Is KrHXe⁺ linear or bent?

Let ρ be the departure of the Kr–H–Xe angle of KrHXe⁺ from 180°, in radians, and model the bend as motion in a whole plane with radius ρ. In cm⁻¹,

H = −16.9∇² + V, V = 3439ρ² − 1833ρ⁴ + 539ρ⁶.

V (with its sixth-order term set by hand, so that it rises far out) was fitted to CCSD(T)/def2-TZVPP energies along a relaxed scan, cut at ρ = 0.6 (rms error 3 cm⁻¹), and K = 16.9 comes from the mass-weighted length of that path's inner part; the rounded numbers define H. Its levels E(n, ℓ) have n radial nodes and angular momentum ℓ. Bound γ = 1 − 4[E(0,1) − E(0,0)]/[E(1,0) − E(0,0)], which is −1 for a harmonic linear molecule and +1 for a rigidly bent one. All claims are about this model, not about experiment.

Bounds, including derived ones, are rounded outwards (lower ones down, upper ones up). Slacks come from the printed numbers.

V is lowest at 180°, with harmonic quantum 2√(16.9·3439) = 482.2. Put t = ρ². The uncertainty relation in sector ℓ is ⟨−∇²⟩⟨t⟩ ≥ (ℓ + 1)², so a line under V(t) gives a bound. V exceeds its tangent at t = b by (−1833 + 1078b + 539t)(t − b)², which is nonnegative only for b ≥ 1.70. For ℓ = 0, b = 1.7004 gives −0.09 + 2√(16.9·1880.663), so E(0,0) ≥ 356. For ℓ = 1, b = 1.7004 gives −0.09 + 4√(16.9·1880.663), so E(0,1) ≥ 713. For ℓ = 2, b = 1.701 gives −1.96 + 6√(16.9·1881.7634), so E(0,2) ≥ 1068.

From above, the radial function ρ^p exp(−kt) has ⟨tʲ⟩ = (p + 1)…(p + j)/(2k)ʲ and kinetic energy 2Kk(1 + ℓ²/p), or 2Kk at ℓ = 0. For ℓ = 0, p = 0 and k = 6.59 give kinetic energy 222.742 and ⟨V⟩ = 260.926 − 21.104 + 1.413, so E(0,0) ≤ 463.98. For ℓ = 1, p = 1 and k = 6.31 give kinetic energy 426.556 and ⟨V⟩ = 545.008 − 69.055 + 6.436, so E(0,1) ≤ 908.95. For ℓ = 2, p = 2 and k = 6.01 give kinetic energy 609.41 and ⟨V⟩ = 858.32 − 152.24 + 18.62, so E(0,2) ≤ 1334.2.

Barta's bound, the least local energy Hψ/ψ of a nodeless radial function, can follow the shape of V. The function exp(−0.0419t)(1 + 0.284t)^(−24) has local energy

(463.594 + 261.327t + 109.547t² − 224.778t³ + 158.31t⁴ + 43.4736t⁵)/(1 + 0.284t)²,

which dips to 463.580 at t = 0.015 and 463.594 at t = 0.56. The table gives its minimum, checked by Sturm's theorem, and each bound's slack, which is its distance to the opposite bound in the last row of the final table, relative to the zero-point energy 463.8.

ℓ | Barta's function | bound | slack | slack of the tangent | slack from above
0 | exp(−0.0419t)(1 + 0.284t)^(−24) | 463.57 | 0.050% | 23% | 0.038%
1 | ρ exp(−0.37t)(1 + 0.318t)^(−20) | 907.89 | 0.11% | 42% | 0.12%
2 | ρ² exp(−0.392t)(1 + 0.326t)^(−19) | 1332.59 | 0.095% | 57% | 0.25%

E(1,0) has a node, so Barta's bound does not reach it. Write V = −1899.828 + 2871.37ρ² + (430.8 + 539ρ²)(ρ² − 2.1)², and replace the square of R = ρ² − 2.1 by RPR ≤ R², where P projects on N states of the oscillator in front (and likewise for ρR, with ρ times those states), as Bazley and Fox do. That lowers every level and leaves a finite matrix. With Ritz values from above, in N + 2 states:

N | E(0,0) | E(0,1) | E(0,2) | E(1,0) | γ | time
1 | [−450, 464] | [−30, 909] | [394, 1334] | [303, 1317] | no bound | 10 ms
2 | [457.6, 463.9] | [886, 909] | [1301, 1334] | [512, 1315] | [−37, 0] | 10 ms
3 | [463.7931, 463.8015] | [908.384, 908.403] | [1333.004, 1333.031] | [1303, 1315] | [−1.120, −1.089] | 10 ms
4 | [463.80135, 463.80147] | [908.40253, 908.40271] | [1333.0299, 1333.0304] | [1314.366, 1314.403] | [−1.09086, −1.09076] | 10 ms
5 | [463.80145, 463.80147] | [908.40264, 908.40271] | [1333.0300, 1333.0304] | [1314.4022, 1314.4029] | [−1.09077, −1.09076] | 10 ms

So in this model KrHXe⁺ is close to the linear limit. E(1,0) − E(0,2), which is zero for an oscillator, lies in [−18.629, −18.627].

Gaps and ratios use the printed bounds unless stated. Intermediate decimals and uncertified values are each rounded from full precision. The verdict uses the row N = 5.